Sums of squares for the gap of a qubit chain with a matrix-product ground state

On an infinite chain with the states |0⟩, |1⟩, Ω has amplitudes ⋯A(s₁)A(s₂)⋯, where
A(0) = [[1,0], [1,−3]]
A(1) = [[2,−2], [2,−1]]
In H = Σhᵢ, each h projects 3 adjacent sites on the kernel of their density matrix in Ω. Bound the bulk gap Δ.

All bounds are rounded outwards (lower ones down, upper ones up). The percentage width comes from the printed bounds, as does the percentage after “at least”, which is rounded down.

The entries of A(s₁)A(s₂)A(s₃) give the 3-site states that occur in Ω:
(1,1): |000⟩ + 2|001⟩ + 6|100⟩ + 12|101⟩ − 2|110⟩ − 4|111⟩
(1,2): −2|001⟩ + 6|010⟩ − 2|011⟩ − 18|100⟩ − 6|101⟩ + 6|110⟩ + 2|111⟩
(2,1): 7|000⟩ + 14|001⟩ − 3|010⟩ − 6|011⟩ + 4|100⟩ + 8|101⟩ − |110⟩ − 2|111⟩
(2,2): −27|000⟩ − 5|001⟩ − 3|010⟩ + 7|011⟩ − 9|100⟩ − 5|101⟩ + 9|110⟩ − |111⟩
They span 4 of 8 dimensions. Products of length 2 span all 2×2 matrices and 3 sites have exactly 4 zero-energy states. So on any longer stretch those differ only by their end indices, and Ω is the infinite chain's only one. The range of h is the orthogonal complement, spanned by these vectors:
|001⟩ + 2|011⟩ − |100⟩ − 2|110⟩
|001⟩ + 3|010⟩ + |011⟩ + 2|100⟩ + 3|110⟩ + 2|111⟩
2|000⟩ + |001⟩ + |010⟩ + 3|011⟩ + |100⟩ − 3|101⟩ + 3|110⟩ − 8|111⟩
4|000⟩ − 3|001⟩ − 9|010⟩ + 3|011⟩ − 2|100⟩ + 3|101⟩ + 5|110⟩ + 3|111⟩

The transfer map E(X) = ΣA(s)XA(s)ᵀ is [[5,−4,−4,4], [5,−5,−4,2], [5,−4,−5,2], [5,−5,−5,10]] on X₁₁,X₁₂,X₂₁,X₂₂. From (x + 5)(x + 1)(x − 1)(x − 10) = 0 its top eigenvalue is λ = 10, with left eigenvector L = [[1,−1], [−1,3]] and right R = [[4,2], [2,9]]. The next in modulus is −5, so the correlation length is 1.44.

One site has density matrix [[227,15], [15,43]]/270. A single mode Σₓe^(ikx)(Oₓ − ⟨O⟩)Ω is orthogonal to Ω, so Δ is at most its energy f/S, where f and S are the Fourier sums over all x of ⟨O₀†HOₓ⟩ and of the connected Cₓ = ⟨O₀†Oₓ⟩. Cₓ and S come from unrounded values. Leaving out each O that repeats a bound:
O | ⟨O⟩ | C₀, C₁, C₂ | f | k | S | Δ ≤
|0⟩⟨0| | 227/270 | 0.134, 0.0350, 0.00567 | 0.2155 + 0.1525 cos k + 0.01564 cos 2k | π | 211/2700 | 1.01
|0⟩⟨1| | 1/18 | 253/1620, −14/405, 0.0600 | 0.163 + 0.117 cos k + 0.0532 cos 2k | π | 0.474 | 0.210
|1⟩⟨0| | 1/18 | 0.838, −14/405, 0.0600 | 1.192 + 0.6064 cos k − 0.004896 cos 2k | π | 1.155 | 0.503
Optimizing a plane wave of one tensor B that replaces the A's on 1, 2, 3, 4, 5, 6 sites (4, 8, 16, 32, 64, 128 parameters, 0.08 s) gives Δ ≤ 0.15190, 0.151418, 0.151409, 0.151408, 0.151408, 0.151408 at k = π.

A short certificate, checked exactly, is M = 0.5{h₁,h₂} + 0.5{h₂,h₃} + {h₁,h₃} + 0.23h₁ + 0.5h₂ + 0.22h₃ ≥ 0, with h² = h. The anticommutators have total weight 1 at each distance up to 2, as in H², and farther terms commute and have products ≥ 0. So the translates of M add up to at most H² − 0.05H, and Δ ≥ 0.05.

Lower bounds. Let εₘ be the least nonzero level of m consecutive terms with open ends. Terms more than 2 apart commute, so their products are ≥ 0, and ‖h‖ ≤ 1. Squaring the block and adding its translates, as Knabe did, then gives Δ ≥ (mεₘ − 2²)/(m − 2), which no length below makes positive. More flexibly, a semidefinite program makes Σᵢⱼhᵢhⱼ/(m − |i − j|) − γΣhᵢ/m + Y⊗1 − 1⊗Y ≥ 0 on the block, where Y acts on the excited states of m − 1 terms, within each class of strings that they connect. Over all translates Y cancels and only distant products are missing, so H² ≥ γH and Δ ≥ γ.
m | largest matrix | εₘ ≥ | unknowns in Y | γ | seconds
3 | 32 | 0.2703 | 78 | 0.1418 | 0.03
4 | 64 | 0.2336 | 406 | 0.15128 | 0.1
5 | 128 | 0.2120 | 1830 | 0.151376 | 2
6 | 256 | 0.1976 | – | not run | 0.03
7 | 512 | 0.1880 | – | not run | 0.2

What mattered at m = 5. Each version of that inequality is limited by a worst block state (uncertified), whose products at distance 0, 1, … add up to about the best γ, in units of its energy. With Y = 0 it has 12, 26, 24, 26, 12% of its energy on successive terms, whereas Y forces equal shares.
version | products by distance | γ
Y = 0 | 1.0000, −1.0246, 0.0579, 0.0020, 0.0001 | 0.0353
no products beyond distance 2 | 1.000, −0.893, 0.042 | 0.1486
full | 1.000, −0.894, 0.043, 0.002, ≈0 | 0.151376

So 0.151376 ≤ Δ ≤ 0.151408, a width of 0.021% of the upper bound. The level ε₇ exceeds Δ by at least 24%. A ring of 14 sites has gap 0.151 (uncertified), but these bounds are for the infinite chain.